A local energy with a node for a quadratic-plus-quartic potential in three dimensions

(a) A particle in three dimensions has H = −∇² + V with V = r⁴/4 + 4r² (ħ²/2m = 1). E₀ < E₁ < … are its levels among radial states. Bound the excited level E₁.
(b) As in (a), with V = r⁴/2 + 4r².
(c) As in (a), with V = 9r⁴ + 4r².

Bounds are rounded outwards (lower ones down, upper ones up). Gaps and percentages come from the rounded numbers as printed.

(a) Here ∇²ψ = ψ″ + 2ψ′/r, with weight r².

Let ξ = P exp(−∫W dr) have one node. States that vanish at ξ's node form a subspace of codimension one, on which Barta's argument works on each side, so E₁ ≥ inf U with U = Hξ/ξ = V + div W − W² + (2WP′ − ∇²P)/P and div W = W′ + 2W/r. W is chosen to cancel the pole, and primes mean d/dr.

Take P = r² − 2/3 and W = 9r/4. Then
  2WP′ − ∇²P = 9r² − 6 = 9(r² − 2/3)
  V + div W − W² = r⁴/4 − 17r²/16 + 27/4
  U = r⁴/4 − 17r²/16 + 63/4
  U − 73/5 = r⁴/4 − 17r²/16 + 23/20 = (1/4)(r² − 17/8)² + 27/1280 ≥ 0
so E₁ ≥ 73/5 = 14.6.

Upper bound. The eigenvalues of H on any two-dimensional subspace, its Ritz values, lie above E₀ and E₁ in turn. Take φ = e^(−9r²/8) and the orthogonal χ = (r² − 2/3)φ. Matrix elements are taken as (g, Hh) = ∫(g′h′ + Vgh). Averaging over the normalized φ², ⟨rⁿ⁺²⟩/⟨rⁿ⟩ = 2(n + 3)/9, so ⟨r²⟩ = 2/3, ⟨r⁴⟩ = 20/27, ⟨r⁶⟩ = 280/243 and ⟨r⁸⟩ = 560/243. Then
  (φ, Hφ) = ⟨r⁴/4 + 145r²/16⟩ = 5/27 + 145/24 = 1345/216
  (φ, Hχ) = ⟨r⁶/4 + 427r⁴/48 − 253r²/24⟩ = 70/243 + 2135/324 − 253/36 = −73/486
  (χ, Hχ) = ⟨r⁸/4 + 419r⁶/48 − 755r⁴/36 + 505r²/36⟩ = 140/243 + 14665/1458 − 3775/243 + 505/54 = 3245/729
  ‖χ‖² = ⟨r⁴ − 4r²/3 + 4/9⟩ = 20/27 − 8/9 + 4/9 = 8/27
The Ritz values solve (E − 1345/216)(E − 3245/216) = 5329/69984, so E₀ ≤ 85/8 − √((475/108)² + 5329/69984) < 6.219 and E₁ ≤ 85/8 + √((475/108)² + 5329/69984) < 15.032.

So 14.600 ≤ E₁ ≤ 15.032, a gap of 4.9% of the spacing E₁ − E₀ (8.81). Numerically (uncertified) E₁ ≈ 15.0245. On the same scale the lower bound misses it by 4.8%, and the upper by 0.085%.

(b) Take P = r² − 2/3 and W = 9r/4. Then
  2WP′ − ∇²P = 9r² − 6 = 9(r² − 2/3)
  V + div W − W² = r⁴/2 − 17r²/16 + 27/4
  U = r⁴/2 − 17r²/16 + 63/4
  U − 91/6 = r⁴/2 − 17r²/16 + 7/12 = (1/2)(r² − 17/16)² + 29/1536 ≥ 0
so E₁ ≥ 91/6 > 15.16.

Upper bound. Take φ = e^(−5r²/4) and the orthogonal χ = (r² − 3/5)φ. Averaging over the normalized φ², ⟨rⁿ⁺²⟩/⟨rⁿ⟩ = (n + 3)/5, so ⟨r²⟩ = 3/5, ⟨r⁴⟩ = 3/5, ⟨r⁶⟩ = 21/25 and ⟨r⁸⟩ = 189/125. Then
  (φ, Hφ) = ⟨r⁴/2 + 41r²/4⟩ = 3/10 + 123/20 = 129/20
  (φ, Hχ) = ⟨r⁶/2 + 199r⁴/20 − 223r²/20⟩ = 21/50 + 597/100 − 669/100 = −3/10
  (χ, Hχ) = ⟨r⁸/2 + 193r⁶/20 − 553r⁴/25 + 1369r²/100⟩ = 189/250 + 4053/500 − 1659/125 + 4107/500 = 951/250
  ‖χ‖² = ⟨r⁴ − 6r²/5 + 9/25⟩ = 3/5 − 18/25 + 9/25 = 6/25
The Ritz values solve (E − 129/20)(E − 317/20) = 3/8, so E₀ ≤ 223/20 − √((47/10)² + 3/8) < 6.42 and E₁ ≤ 223/20 + √((47/10)² + 3/8) < 15.89.

So 15.16 ≤ E₁ ≤ 15.89, a gap of 7.7% of the spacing E₁ − E₀ (9.45). Numerically (uncertified) E₁ ≈ 15.857. On the same scale the lower bound misses it by 7.4%, and the upper by 0.35%.

(c) Take P = r² − 1/3 and W = 9r/2. Then
  2WP′ − ∇²P = 18r² − 6 = 18(r² − 1/3)
  V + div W − W² = 9r⁴ − 65r²/4 + 27/2
  U = 9r⁴ − 65r²/4 + 63/2
  U − 193/8 = 9r⁴ − 65r²/4 + 59/8 = 9(r² − 65/72)² + 23/576 ≥ 0
so E₁ ≥ 193/8 > 24.12.

Upper bound. Take φ = e^(−9r²/4) and the orthogonal χ = (r² − 1/3)φ. Averaging over the normalized φ², ⟨rⁿ⁺²⟩/⟨rⁿ⟩ = (n + 3)/9, so ⟨r²⟩ = 1/3, ⟨r⁴⟩ = 5/27, ⟨r⁶⟩ = 35/243 and ⟨r⁸⟩ = 35/243. Then
  (φ, Hφ) = ⟨9r⁴ + 97r²/4⟩ = 5/3 + 97/12 = 39/4
  (φ, Hχ) = ⟨9r⁶ + 85r⁴/4 − 205r²/12⟩ = 35/27 + 425/108 − 205/36 = −25/54
  (χ, Hχ) = ⟨9r⁸ + 73r⁶/4 − 199r⁴/6 + 457r²/36⟩ = 35/27 + 2555/972 − 995/162 + 457/108 = 979/486
  ‖χ‖² = ⟨r⁴ − 2r²/3 + 1/9⟩ = 5/27 − 2/9 + 1/9 = 2/27
The Ritz values solve (E − 39/4)(E − 979/36) = 625/216, so E₀ ≤ 665/36 − √((157/18)² + 625/216) < 9.59 and E₁ ≤ 665/36 + √((157/18)² + 625/216) < 27.36.

So 24.12 ≤ E₁ ≤ 27.36, a gap of 18% of the spacing E₁ − E₀ (17.6). Numerically (uncertified) E₁ ≈ 27.136. On the same scale the lower bound misses it by 17%, and the upper by 1.3%.